Ground state of 6 logarithmic charges on the interval (0, 1) beside 2 fixed charges

6 classical unit charges move on the interval (0, 1), with the pair energy −ln|x − x′|. Each also has the energy U(x) = −(3/2) ln|x| − 3 ln|x − 1|, from a charge 3/2 fixed at 0 and a charge 3 fixed at 1. Find the lowest energy E₀, and how close small clusters come to it from below.

Bounds are rounded outwards (lower ones down, upper ones up). Gaps come from the printed bounds.

With the order fixed, every term is convex, so the energy lies above its tangent plane and a stationary point is that sector's minimum. Following Stieltjes, let y = Π(x − x_i). The force on x_i from the other mobile charges is y″/(2y′), and must equal U′ = −(3/2)/x − 3/(x − 1). So (x² − x)y″ + (9x − 3)y′ vanishes at all 6 zeros of y, and is a multiple of y. The leading power fixes the factor as 84.

The operator acts as x ↦ 9x − 3, x² ↦ 20x² − 8x, x³ ↦ 33x³ − 15x², x⁴ ↦ 48x⁴ − 24x³, x⁵ ↦ 65x⁵ − 35x⁴, x⁶ ↦ 84x⁶ − 48x⁵. Matching powers from the top, each coefficient is the one before times −48/19, −35/36, −8/17, −15/64, −8/75, −1/28, so y is proportional to the shifted Jacobi polynomial 1938x⁶ − 4896x⁵ + 4760x⁴ − 2240x³ + 525x² − 56x + 2, with zeros at 0.069, 0.179, 0.322, 0.487, 0.656, 0.814.

The energy needs only symmetric functions. The discriminant Π(x_i − x_j)² is 2⁴·3⁻⁶·5⁵·11⁵·17⁻⁸·19⁻¹⁰, while |y(0)| = 3⁻¹·17⁻¹·19⁻¹ and |y(1)| = 2⁻¹·11·17⁻¹·19⁻¹. So
E₀ = ln 2 + 4.5 ln 3 − 2.5 ln 5 − 5.5 ln 11 + 8.5 ln 17 + 9.5 ln 19,
which lies between 40.479367 and 40.479368.

Cluster bounds, for comparison. Averaging over all subsets of m charges, E is 30/(m(m − 1)) times the mean energy of a subset in the weaker field tU, with t = (m − 1)/5. The same equation gives a subset's minimum. The last column is the gap per pair, relative to the unit coupling.
m | t | polynomial | best positions | minimum | factor | lower bound | gap
2 | 1/5 | 133x² − 112x + 12 | 0.126, 0.716 | 2.08537 | 15 | 31.280 | 61%
3 | 2/5 | 133x³ − 168x² + 56x − 4 | 0.098, 0.402, 0.763 | 7.18873 | 5 | 35.943 | 30%
4 | 3/5 | 11609x⁴ − 19552x³ + 10716x² − 2128x + 114 | 0.084, 0.278, 0.534, 0.788 | 15.26690 | 5/2 | 38.167 | 15%
5 | 4/5 | 576023x⁵ − 1212680x⁴ + 922320x³ − 307440x² + 42840x − 1836 | 0.075, 0.216, 0.403, 0.608, 0.803 | 26.35599 | 3/2 | 39.533 | 6.3%